Young-diagram inequalities for an SU(4) strip with two sites, one triangle and one square per cell

For each n ∈ ℤ, the sites aₙ and bₙ have four states (colours), P swaps two sites, and

H = Σₙ [P(aₙ, bₙ) + 2 [P(aₙ, aₙ₊₁) + P(aₙ, bₙ₊₁)] + P(bₙ, aₙ₊₂)].

Bound the ground-state energy per cell, e, in exact rationals.

Bounds are rounded outwards (lower ones down, upper ones up), but values after ≈ are rounded to the nearest. The gap and percentages come from the printed bounds.

Averaged over n, let x = ⟨P(aₙ, bₙ)⟩, y = ⟨P(aₙ, aₙ₊₁)⟩, z = ⟨P(aₙ, bₙ₊₁)⟩ and u = ⟨P(bₙ, aₙ₊₂)⟩, so that e = x + 2y + 2z + u. A block here is two groups of sites, with one coupling inside each and one between them. The sum P(A) of all swaps in a group equals Σ(column − row) over the boxes of its Young diagram, which has at most four rows and is written by row lengths. The swaps across are P(A; B) = P(A ∪ B) − P(A) − P(B), and α⊗β → γ gives the diagrams of A, B and A ∪ B. A block's lowest level is a linear inequality on the means, and a linear program combines these.

Single bonds give x ≥ −1, y ≥ −1, z ≥ −1 and u ≥ −1, so e ≥ −1 − 2 − 2 − 1 = −6. Such blocks of three or four gain nothing in x, y, z and u alone.

Blocks of five sites:
- P(a₁, b₂, a₃, b₃; a₂) is least for [211]⊗[1] → [2111], at −5 + 2 = −3, so x + 2y + z ≥ −3 (the last optimum had −4).
- P(b₁, a₂, b₃, b₄; a₃) is least for [211]⊗[1] → [2111], at −5 + 2 = −3, so x + y + z + u ≥ −3 (was −4).
- P(b₁, a₂, a₄, b₄; a₃) is least for [211]⊗[1] → [2111], at −5 + 2 = −3, so 2y + z + u ≥ −3 (was −4).
Then e = (1/3)(x + 2y + z) + (2/3)(x + y + z + u) + (1/3)(2y + z + u) + (2/3)z ≥ −1 − 2 − 1 − 2/3 = −14/3 ≈ −4.6667. An optimal point is x = −2/3, y = −2/3, z = −1, u = −2/3.

Blocks of six sites:
- P(b₁, a₂, b₃, a₄, b₄; a₃) is least for [221]⊗[1] → [2211], at −5 + 2 = −3, tied with [311]⊗[1] → [3111], so x + 2y + z + u ≥ −3 (was −11/3).
Then e = (x + 2y + z + u) + z ≥ −3 − 1 = −4. An optimal point is x = −3/5, y = −1/5, z = −1, u = −1.

All two-group blocks of up to six among seven consecutive sites (ordered a₁, b₁, a₂, …), with 12 unknowns, stay at −4.

From above, take products of antisymmetrized blocks. A swap is −1 inside one, and between blocks its mean is the chance of equal colours. Periods of 1, 2, 3 and 4 cells were searched.
- Single sites, repeated every two cells: give colour 1 to a₁, colour 2 to b₁, b₂ and colour 3 to a₂. Then x = 0, y = 0, z = 0 and u = 0, so e ≤ 0.
- Pairs, repeated every two cells: antisymmetrize a₁b₂ in colours {1, 2} and a₂b₃ in colours {3, 4}. Then x = 0, y = 0, z = −1 and u = 0, so e ≤ −2.
- Up to four sites, repeated every two cells: antisymmetrize a₁a₂b₂b₃ in a singlet. Then x = (1/4 − 1)/2 = −3/8, y = (−1 + 1/4)/2 = −3/8, z = −1 and u = 1/4, so e ≤ −23/8 = −2.875.

Numerically, weighted clusters of 8 sites certify e ≥ −4.00001 (3 s), and a matrix-product state of bond dimension 32 certifies e ≤ −3.263 (9 s). The gap between the rational bounds −4 and −23/8 is 1.13, about 24% of the best upper bound's depth below the infinite-temperature energy of 1.5.

The matrix-product state has x = −0.564, y = −0.477, z = −0.908 and u = 0.071 (uncertified).

With coupling J on the x and u bonds, e = Jx + 2y + 2z + Ju. Other blocks then matter too:
- 2P(a₂, b₂; a₁) − P(a₂, b₂) is least for [11]⊗[1] → [111], at 2(−3 + 1) − (−1) = −3, tied with [2]⊗[1] → [21], so −x + 2y + 2z ≥ −3.
- 2P(a₁, a₂; b₂) − P(a₁, a₂) is least for [11]⊗[1] → [111], at 2(−3 + 1) − (−1) = −3, tied with [2]⊗[1] → [21], so 2x − y + 2z ≥ −3.

J | optimal x, y, z, u | e ≥
0 to 1 | −1/2, −3/4, −1, 0 | −7/2 − (1/2)J
1 to 2 | −3/5, −1/5, −1, −1 | −12/5 − (8/5)J
2 to 8 | −1, −1/5, −3/5, −1 | −8/5 − 2J